Whole electrons as constraints: H₂BPH⁻ as the B–P bond stretches, (6e, 6o)

The model geometry is planar Cs, with these bond lengths in Å: B–P 1.82; B–H1 1.23; B–H2 1.22; P–H3 1.44. Angles: H1–B–P 119°, H2–B–P 125°, H3–P–B 99°. Dihedral: H1–B–P–H3 180°. From there B–P is set to r = 1.82, 3.6, 4.5 and 5.8 Å, the pieces moving rigidly. At each point H is the Coulomb Hamiltonian of 6 electrons in the 6 active orbitals of a ¹A′ CASSCF/cc-pVDZ solution, with 9 inner orbitals (8 a′, 1 a″) kept full. This finite model is defined by its integrals in double precision, and its lower bounds say nothing about the continuum.

The active orbitals are rotated to diagonalize their Löwdin population on one side of the bond, A (B, H1 and H2), assigned to A if that exceeds ½, and made natural within each side. At 5.8 Å, A has orbitals 1, 2, 3 and 4 of these (Cs labels), where outer means beyond the valence shells:
1 (a′): σ(B–H1); H1 1s 50%, B 2p 30%
2 (a′): on B; B 2p 73%, B 2s 25%
3 (a′): σ*(B–H1); H1 1s 48%, B 2p 33%
4 (a″): partly outer
5 (a″): P 3pπ
6 (a′): P 3p

E(r) is H's lowest singlet eigenvalue, in millihartree (mEh) from −367.204 hartree, and the stretching energy is E(5.8 Å) − E(1.82 Å). Do the density-matrix lower bounds share out fractions of an electron, and what does it buy to forbid that?

Energy bounds are rounded outwards (lower ones down, upper ones up). The gaps and percentages that follow come from the printed numbers.

⟨H⟩ is linear in the one- and two-electron density matrices (the moments), so its minimum under conditions that every state obeys is a lower bound, here certified in interval arithmetic. The minimizing moments are called the optimum. With annihilators a, occupations n = a†a and their total N, ⟨B†B⟩ ≥ 0 for any linear combination B of monomials aa (D), a†a† (Q) or a†a (G). For aaa (T1) or a†aa (T2), the three-electron terms cancel in ⟨B†B + BB†⟩ ≥ 0. The moments are spin-invariant, and obey the sum rules ⟨X(N − 6)⟩ = ⟨XS_z⟩ = 0 for X = 1 or a†a.

A count K, meaning a sum of occupations with integer coefficients, has integer eigenvalues, so ⟨(K − j)(K − j − 1)⟩ ≥ 0 for every whole j. This cut is linear in the moments. It says that if ⟨K⟩ has the fractional part f, then K's variance is at least f(1 − f), where G only asks for 0.

Full CI gives a numerically exact trial state Ψ, and a stretching energy of 183.409 mEh. Each lower bound below is followed by its gap to the trial energy, as a share of that. N_A counts the active electrons on A, and is listed by its mean and variance (rounded and uncertified). A ! marks a variance that no state could have.
r | E ≤ | N_A in Ψ | E ≥ by DQG | its N_A | E ≥ by DQG+T1+T2 | its N_A
1.82 Å | 0.373 | 3.562, 0.607 | −3.58 (2.2%) | 3.564, 0.592 | 0.242 (0.071%) | 3.562, 0.605
3.6 Å | 165.40 | 3.234, 0.211 | 148.98 (9.0%) | 3.367, 0.134 ! | 158.96 (3.5%) | 3.344, 0.152 !
4.5 Å | 180.456 | 3.034, 0.035 | 178.526 (1.1%) | 3.049, 0.037 ! | 180.429 (0.015%) | 3.034, 0.035
5.8 Å | 183.782 | 3.001, 0.001 | 181.77 (1.1%) | 3.024, 0.004 ! | 183.779 (0.0016%) | 3.001, 0.002
So at 5.8 Å, DQG shares the charge between the sides as no state or mixture of states could.

At 5.8 Å, Ψ has the leading weights |210021⟩ 0.986, |012021⟩ 0.0074, |010221⟩ 0.0043, |220020⟩ 0.0014 (digits are occupations), and the mean occupations 1.97, 1.00, 0.02, 0.01, 2.00, 1.00. The DQG optimum has 1.97, 1.02, 0.02, 0.01, 1.96, 1.02. Another singlet lies within 1 mEh of Ψ, so a difference in occupations need not be an error. A search over coefficients 0 and ±1 now adds, at first one at a time, cuts that are violated by over 0.001 (n with no arrow counts both spins). Each line describes the optimum under the cuts above it, only the first few are shown, and a sum marked ≈ was taken before rounding. From DQG, each line's cut is the best of up to six tried, except an opening one for N_A.

From DQG, where E ≥ 181.77:
K = N_A = n₁ + n₂ + n₃ + n₄ has the mean 3.024 and the variance 0.004, below 0.024×0.976 = 0.023 (in Ψ, 3.001 and 0.001). Imposing ⟨(K − 3)(K − 4)⟩ ≥ 0 gives E ≥ 183.029, with 63% of the gap closed.
K = n₁↑ + n₅ + n₆ has the mean 3.9842 and the variance 0.0131, below 0.9842×0.0158 = 0.0156 (in Ψ, 3.9858 and 0.0141). Imposing ⟨(K − 3)(K − 4)⟩ ≥ 0 gives E ≥ 183.046, with 63% of the gap closed so far.
K = n₁↑ + n₂↓ + n₃↓ + n₄↓ + n₅↓ + n₆↓ − n₁↓ − n₂↑ − n₃↑ − n₄↑ − n₅↑ has the mean 0.5028 and the variance 0.2474, below 0.5028×0.4972 = 0.2500 (in Ψ, 0.4993 and 0.2512). Imposing ⟨K(K − 1)⟩ ≥ 0 gains next to nothing.
K = n₂↑ + n₅↑ + n₆↑ − n₂↓ has the mean 1.4987 and the variance 0.2490, below 0.4987×0.5013 = 0.2500 (in Ψ, 1.4993 and 0.2502). Imposing ⟨(K − 1)(K − 2)⟩ ≥ 0 gives E ≥ 183.089, with 66% of the gap closed so far.

At 3.6 Å, the orbitals are 1 [σ(B–H1), a′], 2 [on B, a′], 3 [B 2pπ, a″], 4 [σ*(B–H1), a′], 5 [P 3pπ, a″] and 6 [P 3p, a′], with the first 4 on A. Ψ has the leading weights |210021⟩ 0.684, |211011⟩ 0.120, |220020⟩ 0.115, |201012⟩ 0.049, and the mean occupations 1.98, 1.05, 0.18, 0.02, 1.82, 0.94. The DQG optimum has 1.97, 1.03, 0.35, 0.02, 1.65, 0.99.

From DQG, where E ≥ 148.98:
K = N_A = n₁ + n₂ + n₃ + n₄ has the mean 1.970 + 1.027 + 0.346 + 0.024 ≈ 3.367 and, from its terms' variances and covariances, the variance 0.057 + 0.184 + 0.255 + 0.047 + 2(0.018 − 0.038 − 0.047 − 0.139 − 0.004 + 0.005) ≈ 0.134, below 0.367×0.633 = 0.232 (in Ψ, 3.234 and 0.211). Imposing ⟨(K − 3)(K − 4)⟩ ≥ 0 gives E ≥ 153.51, with 28% of the gap closed.
K = n₂↓ + n₅↓ + n₆↓ − n₁↓ − n₄↑ has the mean 0.860 and the variance 0.108, below 0.860×0.140 = 0.120 (in Ψ, 0.912 and 0.087). Imposing ⟨K(K − 1)⟩ ≥ 0 gives E ≥ 153.82, with 29% of the gap closed so far.
K = n₁ + n₃↑ + n₄ has the mean 2.1404 and the variance 0.1162, below 0.1404×0.8596 = 0.1207 (in Ψ, 2.0883 and 0.0842). Imposing ⟨(K − 2)(K − 3)⟩ ≥ 0 gives E ≥ 153.98, with 30% of the gap closed so far.
K = n₁↑ + n₃↑ + n₄↓ has the mean 1.1453 and the variance 0.1210, below 0.1453×0.8547 = 0.1242 (in Ψ, 1.0904 and 0.0839). Imposing ⟨(K − 1)(K − 2)⟩ ≥ 0 gives E ≥ 154.07, with 31% of the gap closed so far.

From DQG+T1+T2, where E ≥ 158.96:
K = N_A = n₁ + n₂ + n₃ + n₄ has the mean 3.344 and the variance 0.152, below 0.344×0.656 = 0.226 (in Ψ, 3.234 and 0.211). Imposing ⟨(K − 3)(K − 4)⟩ ≥ 0 gives E ≥ 161.13, with 34% of the gap closed.

The lower bounds after up to 13 such cuts each (at most 12 a round), with the share of each gap that the cut for N_A alone closes, and that all of them close (– if the search found none violated by over 0.001 at the start, or there was no gap):
r | DQG and cuts | N_A alone | all cuts | DQG+T1+T2 and cuts | N_A alone | all cuts
1.82 Å | −3.45 (2.1%) | – | 3.3% | 0.242 (0.071%) | – | –
3.6 Å | 154.19 (6.1%) | 28% (E ≥ 153.51) | 32% | 161.13 (2.3%) | 34% (E ≥ 161.13) | 34%
4.5 Å | 178.897 (0.85%) | 15% (E ≥ 178.808) | 19% | 180.429 (0.015%) | – | –
5.8 Å | 183.093 (0.38%) | 63% (E ≥ 183.029) | 66% | 183.779 (0.0016%) | – | –

At 5.8 Å, DQG with cuts (3.8 s, the whole search included) is still looser than DQG+T1+T2 without (1.0 s). In this orbital space the stretching energy is at least 181.77 − 0.373 = 181.397 mEh by DQG, and at least 183.779 − 0.373 = 183.406 by DQG+T1+T2.